A moment hierarchy for Cr₂₀Ni₆ as a fullerene cage of 12 pentagons and 3 hexagons

Sites 1, 3, 5…12, 14, 15, 16, 17, 19, 21…25 are Cr³⁺ (s = 3/2); sites 2, 4, 13, 18, 20, 26 are Ni²⁺ (s = 1). H = Σ J Sᵢ·Sⱼ over 39 bonds (model values, cm⁻¹):
J = 10 on the path 5–6–…–12, the path 21–22–…–25, 1–5, 1–9, 6–16, 10–21, 12–23, 14–15, 14–24, 15–16, 16–17, 17–25
J = −4 on the path 1–2–…–5, the path 17–18–…–21, 2–11, 3–13, 4–15, 7–18, 8–20, 12–13, 13–14, 19–26, 22–26, 25–26
It has 8.0×10¹⁴ states and 12 site symmetries. Enclose its ground-state energy E₀.

Bounds are rounded outwards (lower ones down, upper ones up). Gaps and percentages come from the printed bounds.

Luttinger–Tisza. As a matrix, J + diag(μ) ⪰ 0 for μ = 20.1 on {1,5,7,8,11,12,14,15,17,21,22,25}, 6.8 on {2,4,13,18,20,26}, 8.8 on {3,19} and 29.9 on {6,9,10,16,23,24}. Then H + ½Σ μSᵢ² is a sum of squares, and E₀ ≥ −½Σ μ s(s+1) = −½(12×20.1×3.75 + 6×6.8×2 + 2×8.8×3.75 + 6×29.9×3.75) ≥ −862.43. With s² instead, unentangled states have ⟨H⟩ ≥ −513.38.

Or split H into solvable pieces and their symmetry images, and add up the minima. S(A) sums the spins on the sites A:
  5 S₆·S(5,7,16) ≥ −5×(3/2)×(9/2 + 1) = −41.25 [6 images]
  5 S₁·S(5,9) ≥ −5×(3/2)×(3 + 1) = −30 [12 images]
  −4 S₁·S₂ ≥ −4×(3/2)×1 = −6 [12 images]
  −4 S₂·S₃ ≥ −4×1×(3/2) = −6; likewise S₃·S₄, S₃·S₁₃, S₁₈·S₁₉, S₁₉·S₂₀ and S₁₉·S₂₆
Pairs in several pieces get their full J: 2×5 = 10 on 1–5, 1–9, 6–16 (and pairs equivalent by symmetry). So E₀ ≥ −6×41.25 − 12×30 − 12×6 − 6×6 = −715.5. Luttinger–Tisza's optimum would make 5 S₆·S(5,7,16) ≈ −56, below its minimum.

Matrix-product states of spin 0 keeping 10, 30, 100 and 300 multiplets (92 s) certify E₀ ≤ −597.11, −606.07, −610.63 and −612.62. From below, minimize ⟨H⟩ over moments that obey ⟨O†O⟩ ≥ 0 for O in a growing span of operators, and two commutator conditions that any ground state meets. Quadratics are Sᵢ·Sⱼ, Sᵢ×Sⱼ and the symmetric traceless tensors SᵢᵃSⱼᵇ (also with i = j). Gaps are relative to the best trial energy, −612.62:
  the identity and the 26 spins, which is Luttinger–Tisza with the best μ (37 moments, <0.1 s): E₀ ≥ −860.91, gap 41%
  + quadratics on the 39 bonds (363 moments, 0.2 s): E₀ ≥ −629.02, gap 2.7%
  + quadratics on 117 pairs within distance 2 (1761 moments, 3 s): E₀ ≥ −624.35, gap 1.9%
  + ⟨[H, Sᵢ·Sⱼ×Sₖ]⟩ = 0 on connected sites (1761 moments, 4 s): no gain at this precision
  + ⟨[O†, [H, O]]⟩ ≥ 0 on bonds (1761 moments, 5 s): no gain at this precision
So −24.014 ≤ E₀/26 ≤ −23.562. Entanglement gains at least −513.38 + 612.62 = 99.24 cm⁻¹, and the enclosure's width, 11.73, is 12% of that.

The quadratics gain 236.56 in reaching −624.35. That bound falls to −647.01 (10% of the gain lost) without Sᵢ·Sⱼ, falls to −782.00 (67% of the gain lost) without Sᵢ×Sⱼ and barely changes without the tensors.

Uncertified mean ⟨Sᵢ·Sⱼ⟩ in the last relaxation (trial state in brackets), for 87 of the 325 pairs:
  distance 1: 0.47 (0.25) on 12 pairs like 1–2, −2.96 (−2.94) on 6 pairs like 1–5, −2.68 (−2.65) on 12 pairs like 1–9, 1.39 (1.46) on 6 pairs like 2–3, −2.34 (−2.37) on 3 pairs like 6–16
  distance 2: 0.19 (0.11) on 12 pairs like 1–3, −0.23 (−0.10) on 12 pairs like 1–4
  distance 3: −1.97 (−2.00) on 6 pairs like 1–7
  distance 4: −1.25 (−1.42) on 6 pairs like 1–14
  distance 5: 1.32 (1.43) on 12 pairs like 1–24
The pieces' gap of 17% arises as the trial state's unrounded correlations give 5 S₆·S(5,7,16) ≈ −38.4 against −41.25, 5 S₁·S(5,9) ≈ −28.0 against −30, −4 S₁·S₂ ≈ −1.0 against −6 and −4 S₂·S₃ ≈ −5.84 against −6.

With ⟨H⟩ at most the trial energy, quadratics and commutators certify that in any ground state ⟨Sᵢ·Sⱼ⟩, averaged over the 6 pairs like 2–3, is in [0.5, 1.5], out of [−2.5, 1.5]. Likewise S(S+1) ≤ 196.6, so the total spin is at most 13.